Temple's inequality by Wick ordering in two dimensions

(a) A particle in two dimensions has H = −∇² + V with V = x⁴/4 + 2x²y² + y⁴/5 + x² + y² (ħ²/2m = 1). E₀ is its lowest energy. Enclose E₀ from the mean and variance of H in a Gaussian.
(b) As in (a), with V = x⁴/4 + 2x²y² + y⁴/5 + x² + 4y².

Bounds are rounded outwards (lower ones down, upper ones up), and energy variances are rounded up. Gaps and percentages come from the rounded numbers as printed.

(a) The ground state is unchanged by every reversal of coordinates that keeps V; let E₁ be the next such level. With V₀ = 9x²/4 + 9y²/4,
  V − V₀ = (1/4)(x² + 2y²/3 − 5/2)² + (4/45)(y² − 75/32)² + 5x²y²/3 − 525/256
V₀'s first such excited state is the one that grows as x² times its Gaussian, at 3/2 + 3/2 + 3 + 3 = 9, so E₁ ≥ 9 − 525/256 > 69/10 = ρ. If E₁ ≥ ρ, then (H − E₀)(H − ρ) ≥ 0, so a state of mean energy η < ρ and variance σ² gives Temple's bounds η − σ²/(ρ − η) ≤ E₀ ≤ η.

If a Gaussian φ² gives x the variance α, the Wick powers :x²: = x² − α, :x³: = x³ − 3αx and :x⁴: = x⁴ − 6αx² + 3α² are orthogonal, with ⟨(:xⁿ:)²⟩ = n!αⁿ. Mixed powers are their products. In them, the constant term of Hφ/φ is η and the rest gives σ².

Take φ = e^(−x² − y²), with variances (1/4, 1/4). Then
  Hφ/φ = x⁴/4 + 2x²y² + y⁴/5 − 3x² − 3y² + 4
    = (1/4):x⁴: + 2:x²y²: + (1/5):y⁴: − (17/8):x²: − (11/5):y²: + 867/320
  σ² = (1/4)²(3/32) + 2²(1/64) + (1/5)²(3/32) + (17/8)²(1/8) + (11/5)²(1/8) ≤ 1.25
with 48% of that from :y²:. So η = 867/320 and E₀ ≥ 867/320 − 1.25/(69/10 − 867/320) > 2.411.

Take φ = e^(−3x²/4 − 3y²/4), with variances (1/3, 1/3). Then
  Hφ/φ = x⁴/4 + 2x²y² + y⁴/5 − 5x²/4 − 5y²/4 + 3
    = (1/4):x⁴: + 2:x²y²: + (1/5):y⁴: − (1/12):x²: − (11/60):y²: + 457/180
  σ² = (1/4)²(8/27) + 2²(4/81) + (1/5)²(8/27) + (1/12)²(2/9) + (11/60)²(2/9) ≤ 0.237
with 83% of that from :x²y²:. So η = 457/180 and E₀ ≥ 457/180 − 0.237/(69/10 − 457/180) > 2.484.

So 2.484 ≤ E₀ ≤ 2.539, a gap of 2.2% of the zero-point energy. Numerically (uncertified) E₀ ≈ 2.5209. On the same scale the lower bounds 2.411 and 2.484 miss it by 4.4% and 1.5%, and the upper bounds 2.710 and 2.539 by 7.5% and 0.72%.

(b) With V₀ = 9x²/4 + 4y²,
  V − V₀ = (1/4)(x² − 5/2)² + y⁴/5 + 2x²y² − 25/16
V₀'s first such excited state is the one that grows as x² times its Gaussian, at 3/2 + 2 + 3 + 3 = 19/2, so E₁ ≥ 19/2 − 25/16 > 79/10 = ρ.

Take φ = e^(−x² − y²), with variances (1/4, 1/4). Then
  Hφ/φ = x⁴/4 + 2x²y² + y⁴/5 − 3x² + 4
    = (1/4):x⁴: + 2:x²y²: + (1/5):y⁴: − (17/8):x²: + (4/5):y²: + 1107/320
  σ² = (1/4)²(3/32) + 2²(1/64) + (1/5)²(3/32) + (17/8)²(1/8) + (4/5)²(1/8) ≤ 0.717
with 79% of that from :x²:. So η = 1107/320 and E₀ ≥ 1107/320 − 0.717/(79/10 − 1107/320) > 3.2979.

Take φ = e^(−3x²/4 − 9y²/8), with variances (1/3, 2/9). Then
  Hφ/φ = x⁴/4 + 2x²y² + y⁴/5 − 5x²/4 − 17y²/16 + 15/4
    = (1/4):x⁴: + 2:x²y²: + (1/5):y⁴: − (11/36):x²: − (31/240):y²: + 403/120
  σ² = (1/4)²(8/27) + 2²(16/729) + (1/5)²(128/2187) + (11/36)²(2/9) + (31/240)²(8/81) ≤ 0.132
with 67% of that from :x²y²:. So η = 403/120 and E₀ ≥ 403/120 − 0.132/(79/10 − 403/120) > 3.3292.

So 3.3292 ≤ E₀ ≤ 3.3584, a gap of 0.87% of the zero-point energy. Numerically (uncertified) E₀ ≈ 3.34726. On the same scale the lower bounds 3.2979 and 3.3292 miss it by 1.5% and 0.54%, and the upper bounds 3.4594 and 3.3584 by 3.4% and 0.33%.